Ising model on the body-centred tetragonal lattice, with J₁, J₂, J₄, J₅ and J₆′

The infinite body-centred tetragonal lattice consists of the integer points (x, y, z) with all three coordinates even or all odd, with metric R² = x² + y² + 3z². Each site has a spin σ = ±1, and H = Σ J σᵢσⱼ, counting each pair once, with couplings labelled by symmetry class.

class | R² | example | pairs per site
1 | 4 | (0,0,0) to (2,0,0) | 2
2 | 5 | (0,0,0) to (1,1,1) | 4
4 | 12 | (0,0,0) to (0,0,2) | 1
5 | 13 | (0,0,0) to (3,1,1) | 8
6′ | 16 | (0,0,0) to (4,0,0), Δz = 0 | 2

Bound the ground-state energy per site, E₀, for (J₁, J₂, J₄, J₅, J₆′) = (4, 3, 1, −1, 1), (−5, −3, 2, 1, 1), (6, 3, 6, 3, 7), (3, 1, 1, 1, −1) and (20, 3, −2, 8, 3).

With spatial averages C = ⟨σᵢσⱼ⟩, the energy per site is E = 2J₁C₁ + 4J₂C₂ + J₄C₄ + 8J₅C₅ + 2J₆′C₆′. An inequality that holds in every state of a small cluster can be averaged over all the cluster's symmetry images. That makes it a linear constraint on these moments in any configuration, periodic or not. Below, a, b, c, … are the values on a cluster's sites, in order, and brackets give the classes of their pairs. Each step adds a constraint that the last optimum violates, and minimizes E again. The steps were picked from a wider search, with the final certificate known.

For (4, 3, 1, −1, 1), E = 8C₁ + 12C₂ + C₄ − 8C₅ + 2C₆′. Term by term, E ≥ −31 at the moments (C₁, C₂, C₄, C₅, C₆′) = (−1, −1, −1, 1, −1).
On the triangle a (0,0,0), b (2,0,0), c (1,1,1) [ab in class 1; ac, bc in 2], ⟨(a+b+c)²⟩ = 3 + 2C₁ + 4C₂ ≥ 1, as the sum is odd, so L₁ = 1 + C₁ + 2C₂ ≥ 0. It was −2 at the last optimum; now linear programming gives E ≥ −19 at (−1, 0, −1, 1, −1).
On the triangle a (0,0,0), b (0,2,0), c (3,1,1) [ab in 1; ac, bc in 5], (a+b−c)² ≥ 1 gives L₂ = 1 + C₁ − 2C₅ ≥ 0. It was −2; now E ≥ −15 at (1, −1, −1, 1, −1).
On (−2,0,0), (0,0,0), (2,0,0) [ab, bc in 1; ac in 6′], (a−b+c)² ≥ 1 gives L₃ = 1 − 2C₁ + C₆′ ≥ 0. It was −2; now E ≥ −13 at (0, −1/2, −1, 1/2, −1).
On (0,0,0), (3,1,1), (0,0,2) [ac in 4; ab, bc in 5], (a−b+c)² ≥ 1 gives L₄ = 1 + C₄ − 2C₅ ≥ 0. It was −1; now E ≥ −12 at (0, −1/2, 0, 1/2, −1).
On a (−2,0,0), b (0,0,0), c (2,0,0), d (1,−1,1), e (1,1,1), f (0,0,2) [ab, bc, de in 1; bd, be, cd, ce, df, ef in 2; bf in 4; ad, ae in 5; af, cf in a further class 6, with R² = 16; ac in 6′], ⟨(b+c+d+2e+f−a)²⟩ = 9 + 4C₁ + 18C₂ + 2C₄ − 6C₅ − 2C₆′ ≥ 1, so L₅ = 4 + 2C₁ + 9C₂ + C₄ − 3C₅ − C₆′ ≥ 0. It was −1; now E ≥ −35/3 at (−1/3, −1/3, −1/3, 1/3, −1).
On the sites of L₃, (a+b+c)² ≥ 1 gives L₆ = 1 + 2C₁ + C₆′ ≥ 0. It was −2/3; now E ≥ −11 at (0, −1/2, 1, 1/2, −1).
The certificate is E + 11 = (3/2)L₁ + (5/2)L₂ + L₅ + L₆ + 2(1 + C₆′), in which no term is negative. From above, a search of periodic cells suggests σ = −1 only where 3x − y ≡ 0, 2 mod 8 (4-site cell). Per cell 4 of 8, 12 of 16, 0 of 4, 8 of 32 and 8 of 8 pairs are antiparallel, which matches the optimum, so E₀ = −11.
Relative to the ordering energy (a uniformly random configuration’s energy minus this one’s), 11, the gap went 182%, 73%, 36%, 18%, 9.1%, 6.1%, 0, and dropping one constraint reopens it to 18% (L₂), 9.1% (L₅) or 6.1% (L₆). Dropping just L₁ costs nothing. For general couplings the multipliers are (4J₂ − 9J₄)/2 on L₁, (−3J₄ − 8J₅)/2 on L₂, J₄ on L₅, J₁ − J₂ + 2J₄ + 2J₅ on L₆ and J₂ + 2J₆′ − J₁ − J₄ − 2J₅ on (1 + C₆′). Varying J₄ alone, the proof holds for 1/2 ≤ J₄ ≤ 4/3.

For (−5, −3, 2, 1, 1), E = −10C₁ − 12C₂ + 2C₄ + 8C₅ + 2C₆′. With L₁ to L₆, E ≥ −30 at (1, 1, −1, −1, 1).
On (−2,0,0), (0,0,0), (1,1,1) [ab in 1; bc in 2; ac in 5], (a−b+c)² ≥ 1 gives L₇ = 1 − C₁ − C₂ + C₅ ≥ 0. It was −2; now E ≥ −16 at (0, 1, −1, 0, −1).
On (0,0,0), (1,1,1), (0,0,2) [ab, bc in 2; ac in 4], (a−b+c)² ≥ 1 gives L₈ = 1 − 2C₂ + C₄ ≥ 0. It was −2; now E ≥ −12 at (0, 1, 1, 0, −1).
On a (1,1,−1), b (−2,0,0), c (0,0,0), d (2,0,0), e (0,2,0), f (1,1,1) [bc, cd, ce in 1; ac, ad, ae, cf, df, ef in 2; be, de in a further class 3, with R² = 8; af in 4; ab, bf in 5; bd in 6′], ⟨(a+b−c−d−e+2f)²⟩ = 9 + 2C₁ − 18C₂ + 4C₄ + 6C₅ − 2C₆′ ≥ 1, so L₉ = 4 + C₁ − 9C₂ + 2C₄ + 3C₅ − C₆′ ≥ 0. It was −2, but (0, 0, −1, −1, −1) still reaches −12.
On a (1,1,−1), b (0,−2,0), c (−2,0,0), d (0,0,0), e (2,0,0), f (1,1,1) [bd, cd, de in 1; ad, ae, df, ef in 2; bc, be in 3; af in 4; ab, ac, bf, cf in 5; ce in 6′], ⟨(a+b+c−d−e+2f)²⟩ = 9 − 2C₁ − 12C₂ + 4C₄ + 12C₅ − 2C₆′ ≥ 1, so L₁₀ = 4 − C₁ − 6C₂ + 2C₄ + 6C₅ − C₆′ ≥ 0. It was −3; now E ≥ −78/7 at (3/7, 3/7, −1/7, −1/7, −1/7).
On a (1,1,−1), b (0,−2,0), c (−2,0,0), d (0,0,0), e (2,0,0), f (0,2,0), g (1,1,1) [bd, cd, de, df in 1; ad, ae, af, dg, eg, fg in 2; bc, be, cf, ef in 3; ag in 4; ab, ac, bg, cg in 5; bf, ce in 6′], ⟨(2a+b+c−d−e−f+2g)²⟩ = 13 − 24C₂ + 8C₄ + 16C₅ − 4C₆′ ≥ 1, so L₁₁ = 3 − 6C₂ + 2C₄ + 4C₅ − C₆′ ≥ 0. It was −2/7; now E ≥ −11 at (1/2, 1/2, 0, 0, 0).
The certificate is E + 11 = 3L₃ + (9/2)L₇ + (1/2)L₉ + (1/2)L₁₁. Take σ = −1 only where x − z ≡ 0, 2 mod 8 (4-site cell). Per cell 2 of 8, 4 of 16, 2 of 4, 16 of 32 and 4 of 8 pairs are antiparallel, which matches the optimum, so E₀ = −11.
Relative to the ordering energy, 11, the gap went 173%, 45%, 9.1%, 9.1%, 1.3%, 0, and dropping one constraint reopens it to 27% (L₃), 27% (L₇), 9.1% (L₉) or 1.3% (L₁₁). For general couplings the multipliers are J₁ + 4J₅ + 4J₆′ on L₃, (−7J₁ − 2J₂ − J₄ − 16J₅ − 14J₆′)/2 on L₇, J₄ − 2J₁ − 8J₅ − 4J₆′ on L₈, (J₁ − 2J₂ − J₄ + 2J₆′)/2 on L₉ and (J₁ + 2J₂ + J₄ + 8J₅ + 2J₆′)/2 on L₁₁. Varying J₂ alone, the proof holds for −7/2 ≤ J₂ ≤ −5/2. Below −7/2 the structure is beaten by σ = +1 everywhere, with moments (1, 1, 1, 1, 1). Above −5/2 it is beaten by σ = −1 only where z ≡ 0, 1 mod 4 (4-site cell), with moments (1, 0, −1, 0, 1).

For (6, 3, 6, 3, 7), E = 12C₁ + 12C₂ + 6C₄ + 24C₅ + 14C₆′. With L₁ to L₁₁, E ≥ −50 at (0, −1/2, −1, −1, −1).
On (0,0,0), (4,0,0), (1,1,1) [ac in 2; bc in 5; ab in 6′], (a+b+c)² ≥ 1 gives L₁₂ = 1 + C₂ + C₅ + C₆′ ≥ 0. It was −3/2; now E ≥ −476/15 at (−7/15, −4/15, −1, −2/3, −1/15).
On the sites of L₄, (a+b+c)² ≥ 1 gives L₁₃ = 1 + C₄ + 2C₅ ≥ 0. It was −4/3; now E ≥ −124/5 at (−3/5, −1/5, 1, −1, 1/5).
On the sites of L₂, (a+b+c)² ≥ 1 gives L₁₄ = 1 + C₁ + 2C₅ ≥ 0. It was −8/5; now E ≥ −68/3 at (−1/3, −1/3, −1/3, −1/3, −1/3).
On a (1,1,−1), b (−2,0,0), c (0,0,0), d (2,0,0), e (1,1,1) [bc, cd in 1; ac, ad, ce, de in 2; ae in 4; ab, be in 5; bd in 6′], ⟨(a+b+c+d+e)²⟩ = 5 + 4C₁ + 8C₂ + 2C₄ + 4C₅ + 2C₆′ ≥ 1, so L₁₅ = 2 + 2C₁ + 4C₂ + C₄ + 2C₅ + C₆′ ≥ 0. It was −4/3; now E ≥ −108/5 at (−1/5, 0, −1/5, −2/5, −3/5).
On (−2,0,0), (2,0,0), (0,4,0) [ab in 6′; ac, bc in a further class 7, with R² = 20], (a+b−c)² ≥ 1 gives 1 + C₆′ − 2C₇ ≥ 0. On a (3,1,−1), b (0,0,0), c (4,0,0), d (0,2,0), e (3,1,1) [bd in 1; ac, ce in 2; ae in 4; ab, ad, be, de in 5; bc in 6′; cd in 7], ⟨(a+b+c+d+e)²⟩ = 5 + 2C₁ + 4C₂ + 2C₄ + 8C₅ + 2C₆′ + 2C₇ ≥ 1, so 2 + C₁ + 2C₂ + C₄ + 4C₅ + C₆′ + C₇ ≥ 0. Adding these two with weights 1 and 2 cancels C₇ and leaves L₁₆ = 5 + 2C₁ + 4C₂ + 2C₄ + 8C₅ + 3C₆′ ≥ 0. It was −4/5; now E ≥ −20 at (0, 0, −1, 0, −1).
The certificate is E + 20 = 4L₆ + 4L₁₂ + 2L₁₃ + 2L₁₆. Take σ = −1 only where x + y − 2z ≡ 0, 2 mod 8 (4-site cell). Per cell 4 of 8, 8 of 16, 4 of 4, 16 of 32 and 8 of 8 pairs are antiparallel, which matches the optimum, so E₀ = −20.
Relative to the ordering energy, 20, the gap went 150%, 59%, 24%, 13%, 8.0%, 0, and dropping one constraint reopens it to 24% (L₆) or 8.0% (L₁₆). Dropping just L₁₂ or L₁₃ costs nothing. The simpler choice of σ = −1 only where x ≡ 0 mod 2 (2-site cell) has moments (1, −1, 1, −1, 1), so the certificate's nonzero term is L₆ = 4, and it lies 4·4 = 16 above the lower bound.

For (3, 1, 1, 1, −1), E = 6C₁ + 4C₂ + C₄ + 8C₅ − 2C₆′. With L₁ to L₁₆, E ≥ −9 at (−1, 0, −1, 0, 1).
The certificate is E + 9 = 2L₁ + L₁₃ + 3L₁₄ + (1 + C₁) + 2(1 − C₆′). Take σ = −1 only where x + y + z ≡ 0, 1 mod 4 (4-site cell). Per cell 8 of 8, 8 of 16, 4 of 4, 16 of 32 and 0 of 8 pairs are antiparallel, which matches the optimum, so E₀ = −9.
Relative to the ordering energy, 9, dropping one constraint reopens the gap to 67% (L₁₄). Dropping just L₁ or L₁₃ costs nothing. As C₂ = (1/2)L₁ − (1/2)(1 + C₁), any configuration within ε of E₀ has −(1/2)ε ≤ C₂ ≤ (1/4)ε.

For (20, 3, −2, 8, 3), E = 40C₁ + 12C₂ − 2C₄ + 64C₅ + 6C₆′. With L₁ to L₁₆, E ≥ −128/3 at (−1/3, −1/3, 1, −1/3, −1/3).
On a (−2,0,0), b (0,0,0), c (2,0,0), d (1,−1,1), e (1,1,1) [ab, bc, de in 1; bd, be, cd, ce in 2; ad, ae in 5; ac in 6′], ⟨(a+b+c+d+e)²⟩ = 5 + 6C₁ + 8C₂ + 4C₅ + 2C₆′ ≥ 1, so L₁₇ = 2 + 3C₁ + 4C₂ + 2C₅ + C₆′ ≥ 0. It was −4/3; now E ≥ −196/5 at (−1/5, 0, 1, −2/5, −3/5).
On a (0,0,0), b (2,0,0), c (0,2,0), d (2,2,0), e (1,−1,1), f (−1,1,1), g (1,1,1), k (3,1,1), add these lines, whose means follow the arrows:
  2(fg + gk) + ab + ac + bd + cd → 8C₁
  2(af + bk + cf + dk) + ag + bg + cg + dg → 12C₂
  2(ak + bf + ck + df) → 8C₅
  5fk → 5C₆′
  ad + bc − (ef + ek) → 0, in class 3
Over 2⁸ states the least sum is −7, so L₁₈ = 7 + 8C₁ + 12C₂ + 8C₅ + 5C₆′ ≥ 0. It was −4/5; now E ≥ −116/3 at (−1/3, 0, 1, −1/3, −1/3).
The certificate is E + 116/3 = (5/3)L₆ + (85/3)L₁₄ + L₁₇ + (2/3)L₁₈ + 2(1 − C₄). Take σ = −1 only where 5x − y ≡ 0, 2, 6 mod 12 (6-site cell). Per cell 8 of 12, 12 of 24, 0 of 6, 32 of 48 and 8 of 12 pairs are antiparallel, which matches the optimum, so E₀ = −116/3.
Relative to the ordering energy, 116/3, the gap went 10%, 1.4%, 0, and dropping one constraint reopens it to 8.6% (L₆), 85% (L₁₄), 1.7% (L₁₇) or 1.4% (L₁₈). As C₆′ = −1/3 + (1/3)L₆ − (1/3)L₁₄ − L₁₇ + (1/3)L₁₈, any configuration within ε of E₀ has −1/3 − ε ≤ C₆′ ≤ −1/3 + (1/2)ε.

The searches whose results were kept took 2 s.